A particle in a convex octagon

The vertices are A(7, 0), B(9, 5), C(9, 6), D(8, 8), E(4, 7), F(2, 6), G(0, 3) and H(0, 1). Bound the lowest eigenvalue λ of the continuum −∇² with hard walls.

Bounds are rounded outwards (lower ones down, upper ones up), and mean energies are rounded up. Gaps and errors come from the printed bounds.

Each side has a linear function d that vanishes on it, and a point's distance from it is d/|∇d|.

side | function | length | value at (5, 4) | length/distance
AB | d₁ = 2y + 35 − 5x | √29 | 18 | 29/18
BC | d₂ = 9 − x | 1 | 4 | 1/4
CD | d₃ = 24 − 2x − y | √5 | 10 | 1/2
DE | d₄ = x + 24 − 4y | √17 | 13 | 17/13
EF | d₅ = x + 10 − 2y | √5 | 7 | 5/7
FG | d₆ = 3x + 6 − 2y | √13 | 13 | 1
GH | d₇ = x | 2 | 5 | 2/5
HA | d₈ = x + 7y − 7 | 5√2 | 26 | 25/13

The area is S = 50.5, the perimeter P = 27.657, and the last column adds up to Q = 7.7062. As 9d₁ + 37d₅ + 8d₈ = 629, the inradius is R ≤ 629/(9√29 + 37√5 + 40√2) ≤ 3.350. With j = 2.4048255… the first zero of J₀, the classical inequalities for convex regions give:

name | inequality | bound
Hersch | λ ≥ (π/2R)² | 0.2198
Makai | λ ≥ (πP/4S)² | 0.1850
Faber–Krahn | λ ≥ πj²/S | 0.3597
Pólya–Szegő | λ ≤ j²Q/2S | 0.4413
Pólya | λ ≤ (πP/2S)² | 0.7401

Next, |∇ψ|² = (1/10)(∂xψ + 3∂yψ)² + (1/10)(3∂xψ − ∂yψ)². The longest chords in these directions are (57/22)×(1, 3) (between D and (119/22, 5/22)) and (41/17)×(3, −1) (between G and (123/17, 10/17)). On a chord t×v, the squared derivative along v costs at least π²/t², so λ ≥ π²(242/16245 + 289/16810) ≥ 0.3167.

Barta's bound is the infimum of −∇²φ/φ for a positive φ. With φ = d₁^0.6 d₂^0.3 d₃^0.4 d₄^0.9 d₅^0.1 d₆^0.2 d₇^0.8 d₈^0.9 that ratio is

6.96/d₁² + 0.21/d₂² + 1.2/d₃² + 1.53/d₄² + 0.45/d₅² + 2.08/d₆² + 0.16/d₇² + 4.5/d₈² − 1.8/(d₁d₂) − 3.84/(d₁d₃) + 14.04/(d₁d₄) + 1.08/(d₁d₅) + 4.56/(d₁d₆) + 4.8/(d₁d₇) − 9.72/(d₁d₈) − 0.48/(d₂d₃) + 0.54/(d₂d₄) + 0.06/(d₂d₅) + 0.36/(d₂d₆) + 0.48/(d₂d₇) + 0.54/(d₂d₈) − 1.44/(d₃d₄) + 0.64/(d₃d₆) + 1.28/(d₃d₇) + 6.48/(d₃d₈) − 1.62/(d₄d₅) − 3.96/(d₄d₆) − 1.44/(d₄d₇) + 43.74/(d₄d₈) − 0.28/(d₅d₆) − 0.16/(d₅d₇) + 2.34/(d₅d₈) − 0.96/(d₆d₇) + 3.96/(d₆d₈) − 1.44/(d₇d₈).

Exact Bernstein coefficients on 20 triangles show it to be at least 0.298. At (4.3, 4.1), where d = (21.7, 4.7, 11.3, 11.9, 6.1, 10.7, 4.3, 26), it is 0.2988. This bound is below Faber–Krahn's.

Crouzeix–Raviart elements prove λ₂ ≥ 0.849, so Temple's bound is mean − variance/(0.849 − mean). The trial states are d₁d₂d₃d₄d₅d₆d₇d₈ times a polynomial. The mean energy and variance below belong to the polynomial that is best for Temple, and Rayleigh's upper bound has its own.

degree | terms | mean | variance | Temple | Rayleigh | gap/Rayleigh | time
0 | 1 | 0.5917 | 0.272 | no bound | 0.5917 | – | 10 ms
1 | 3 | 0.4925 | 0.11128 | 0.1803 | 0.4758 | 62% | 10 ms
2 | 6 | 0.4829 | 0.09974 | 0.2104 | 0.4409 | 52% | 10 ms
4 | 15 | 0.4878 | 0.08255 | 0.2592 | 0.4158 | 38% | 30 ms
6 | 28 | 0.48221 | 0.07374 | 0.2811 | 0.4072 | 31% | 40 ms
8 | 45 | 0.4773 | 0.06646 | 0.2984 | 0.4039 | 26% | 70 ms

Lehmann–Goerisch with 1271 quintic finite-element functions gives 0.4009082 ≤ λ ≤ 0.4009084. Measured from the latter, Temple's error at degree 8 is about 34 times Rayleigh's. At E, with 167.5°, ψ grows as r^1.07, but these polynomials as r².